Where Temple's bound loses for ¹A′, ³A′ and ³A″ in LiHe₂⁵⁺ (isosceles triangle with apex angle 90°, R = 2 bohr)

Two electrons move in the continuum around fixed nuclei: Li and He(2) are each a distance R from He(1), at an angle of 90°, where R = 2. In atomic units Ĥ = h₁ + h₂ + 1/r₁₂, with h = −∇²/2 − 3/r_Li − 2/r_He(1) − 2/r_He(2). Energies omit the nuclear repulsion, 4/2 + 6/2 + 6/2.8284 ≈ 7.121. The point group is Cs, with Li at (1.28, 0, 0), He(1) at (−0.51, −0.89, 0) and He(2) at (−1.41, 0.89, 0). In each of the sectors ¹A′ (totally symmetric), ³A′ and ³A″ (transforming like z), the levels are E₀ ≤ E₁ ≤ …, with each multiplet counted once. How is a trial function's residual spread over kinetic energy, and what does weighting it gain?

Bounds are rounded outwards (lower ones and ρ down, upper ones up), and gaps and percentages come from the printed numbers. Gaps, w and w·m are rounded up, and shares of ‖r‖² down.

Certified lower bounds on the levels of h include −6.257 (1a′), −4.622 (2a′), −4.012 (3a′), −2.911 (4a′), −2.861 (1a″), −2.285 (2a″) and −2.002 (3a″). Their sums bound the levels of Ĥ, as the repulsion is positive. Bazley's projection, 1/r₁₂ ≥ (Q r₁₂ Q)⁻¹ with Q spanned by the pairs of 37 orbitals, restores part of it:

sector | some low configurations without repulsion | Bazley's E₀ ≥ | Bazley's E₁ ≥
¹A′ | (1a′)² −12.514, 1a′ 2a′ −10.879, 1a′ 3a′ −10.269 | −10.980 | −10.314
³A′ | 1a′ 2a′ −10.879, 1a′ 3a′ −10.269, 1a′ 4a′ −9.168 | −10.375 | −9.873
³A″ | 1a′ 1a″ −9.118, 1a′ 2a″ −8.542, 1a′ 3a″ −8.259 | −8.550 | −8.026

For a normalized ψ of K symmetrized correlated Gaussians, λ = ⟨Ĥ⟩ is an upper bound and r = (Ĥ − λ)ψ is the residual. If λ < ρ ≤ E₁, then (Ĥ − E₀)(Ĥ − ρ) ≥ 0, which gives Temple's E₀ ≥ λ − ‖r‖²/(ρ − λ). Even with half its kinetic energy, h is certified to stay above −12.9. So with T the electrons' kinetic energy and any s > 0, Ĥ + c ≥ (T + s)/2 for c = 25.8 + s/2. Dividing the product by Ĥ + c discounts the residual's short wavelengths, and gives the weighted bound E₀ ≥ λ − μ(ρ + c)/(ρ − λ) for a certified μ ≥ 2⟨r|(T + s)⁻¹|r⟩. Both norms are rounded up far enough to cover the rounding of λ.

Both norms come from m(t) = ⟨r|exp(−tT)|r⟩, in which kinetic energies above about 1/t are damped: ‖r‖² = m(0), and μ must be at least 2∫exp(−st)m(t)dt over t > 0. That integrand is convex, so trapezoids overestimate it, and any μ ≥ Σ w·m will do. The weight w is exp(−st) times the lengths of the intervals beside t, with 2/s for the unbounded one. Each sector's first table has m for several bases, and that sum for the largest, all rounded up. Its second compares some smaller bases' gaps with their error, estimated by the height δ of their λ above the best one.

¹A′ has ρ = −10.314, s = 5 and c = 28.3:

t | m, K = 16 | m, K = 64 | m, K = 256 | w | w·m
0 | 11.0 | 2.20 | 0.376 | 1.00×10⁻⁶ | 3.76×10⁻⁷
1×10⁻⁶ | not computed | not computed | 0.0289 | 5.00×10⁻⁶ | 1.45×10⁻⁷
5×10⁻⁶ | not computed | not computed | 0.0101 | 1.90×10⁻⁵ | 1.92×10⁻⁷
2×10⁻⁵ | not computed | 0.320 | 0.00361 | 9.50×10⁻⁵ | 3.43×10⁻⁷
0.0001 | 3.86 | 0.111 | 0.00110 | 0.000480 | 5.28×10⁻⁷
0.0005 | 1.26 | 0.0305 | 0.000330 | 0.00190 | 6.27×10⁻⁷
0.002 | 0.451 | 0.00965 | 0.000117 | 0.00941 | 1.11×10⁻⁶
0.01 | 0.113 | 0.00233 | 2.97×10⁻⁵ | 0.0457 | 1.36×10⁻⁶
0.05 | 0.0225 | 0.000548 | 5.49×10⁻⁶ | 0.148 | 8.13×10⁻⁷
0.2 | 0.00451 | 9.84×10⁻⁵ | 7.68×10⁻⁷ | 0.203 | 1.56×10⁻⁷

The sum is at most 5.65×10⁻⁶. With μ = 5.65×10⁻⁶ and λ = −10.800010 the gap is 5.65×10⁻⁶·17.986/0.486010 ≤ 0.000210, against Temple's 0.376/0.486010 ≤ 0.774. So E₀ ∈ [−10.800220, −10.800010].

K | λ | δ | ‖r‖² | μ | Temple gap/δ | weighted gap/δ
2 | −10.544 | 0.256 | 35.5 | 0.410 | 603 | 125
4 | −10.699 | 0.101 | 23.3 | 0.125 | 599 | 58
8 | −10.758 | 0.0420 | 15.7 | 0.0661 | 842 | 64
16 | −10.789 | 0.0110 | 11.0 | 0.0191 | 2105 | 66

³A′ has ρ = −9.873, s = 5 and c = 28.3:

t | m, K = 16 | m, K = 64 | m, K = 256 | w | w·m
0 | 11.0 | 2.30 | 0.446 | 1.00×10⁻⁶ | 4.46×10⁻⁷
1×10⁻⁶ | not computed | not computed | 0.0545 | 5.00×10⁻⁶ | 2.73×10⁻⁷
5×10⁻⁶ | not computed | not computed | 0.0141 | 1.90×10⁻⁵ | 2.68×10⁻⁷
2×10⁻⁵ | not computed | 0.460 | 0.00523 | 9.50×10⁻⁵ | 4.97×10⁻⁷
0.0001 | 5.33 | 0.147 | 0.00179 | 0.000480 | 8.60×10⁻⁷
0.0005 | 2.42 | 0.0497 | 0.000587 | 0.00190 | 1.12×10⁻⁶
0.002 | 0.915 | 0.0166 | 0.000204 | 0.00941 | 1.92×10⁻⁶
0.01 | 0.201 | 0.00370 | 5.21×10⁻⁵ | 0.0457 | 2.39×10⁻⁶
0.05 | 0.0331 | 0.000919 | 9.80×10⁻⁶ | 0.148 | 1.46×10⁻⁶
0.2 | 0.00632 | 0.000169 | 1.35×10⁻⁶ | 0.203 | 2.75×10⁻⁷

The sum is at most 9.51×10⁻⁶. With μ = 9.51×10⁻⁶ and λ = −10.305822 the gap is 9.51×10⁻⁶·18.427/0.432822 ≤ 0.000405, against Temple's 0.446/0.432822 ≤ 1.04. So E₀ ∈ [−10.306227, −10.305822].

K | λ | δ | ‖r‖² | μ | Temple gap/δ | weighted gap/δ
4 | −10.128 | 0.178 | 21.0 | 0.196 | 463 | 80
8 | −10.236 | 0.0698 | 16.2 | 0.0945 | 639 | 69
16 | −10.290 | 0.0158 | 11.0 | 0.0323 | 1670 | 90

³A″ has ρ = −8.026, s = 10 and c = 30.8:

t | m, K = 16 | m, K = 64 | m, K = 256 | w | w·m
0 | 5.71 | 1.65 | 0.300 | 5.00×10⁻⁶ | 1.50×10⁻⁶
5×10⁻⁶ | not computed | not computed | 0.0185 | 2.00×10⁻⁵ | 3.70×10⁻⁷
2×10⁻⁵ | not computed | 0.243 | 0.00894 | 9.50×10⁻⁵ | 8.50×10⁻⁷
0.0001 | 1.52 | 0.0998 | 0.00396 | 0.000480 | 1.91×10⁻⁶
0.0005 | 0.522 | 0.0317 | 0.00171 | 0.00190 | 3.25×10⁻⁶
0.002 | 0.259 | 0.0128 | 0.000763 | 0.00932 | 7.12×10⁻⁶
0.01 | 0.0927 | 0.00401 | 0.000259 | 0.0435 | 1.13×10⁻⁵
0.05 | 0.0229 | 0.000942 | 6.26×10⁻⁵ | 0.116 | 7.27×10⁻⁶
0.2 | 0.00446 | 0.000170 | 1.15×10⁻⁵ | 0.0474 | 5.46×10⁻⁷

The sum is at most 3.42×10⁻⁵. With μ = 3.42×10⁻⁵ and λ = −8.50923 the gap is 3.42×10⁻⁵·22.774/0.48323 ≤ 0.00162, against Temple's 0.300/0.48323 ≤ 0.621. So E₀ ∈ [−8.51085, −8.50923].

K | λ | δ | ‖r‖² | μ | Temple gap/δ | weighted gap/δ
2 | −8.292 | 0.217 | 23.1 | 0.282 | 400 | 111
4 | −8.418 | 0.0912 | 16.4 | 0.0868 | 459 | 55
8 | −8.477 | 0.0322 | 12.0 | 0.0427 | 826 | 67

At most 2.72 m(t) of ‖r‖² can lie at kinetic energies T < 1/t, so the rest lies higher. That share is shown for the largest basis, using a lower bound on its ‖r‖². The table also gives the factors by which the error and the two norms fall as K grows, and the enclosure's width relative to the ionization energy (the ion's ground energy, from a separate trial function, less this level's upper bound: −6.225 + 10.800 = 4.575 for ¹A′, −6.225 + 10.305 = 4.080 for ³A′, −6.225 + 8.509 = 2.284 for ³A″).

sector | share of ‖r‖² | K | δ falls by | μ by | ‖r‖² by | width | seconds for the largest basis
¹A′ | 1 − 2.72·0.0289/0.375 ≥ 79% at T > 1000000 | 4 → 16 | 9.2 | 6.5 | 2.1 | 0.0046% | 45
³A′ | 1 − 2.72·0.0141/0.445 ≥ 91% at T > 200000 | 4 → 16 | 11 | 6.1 | 1.9 | 0.0099% | 44
³A″ | 1 − 2.72·0.0185/0.299 ≥ 83% at T > 200000 | 2 → 8 | 6.7 | 6.6 | 1.9 | 0.071% | 66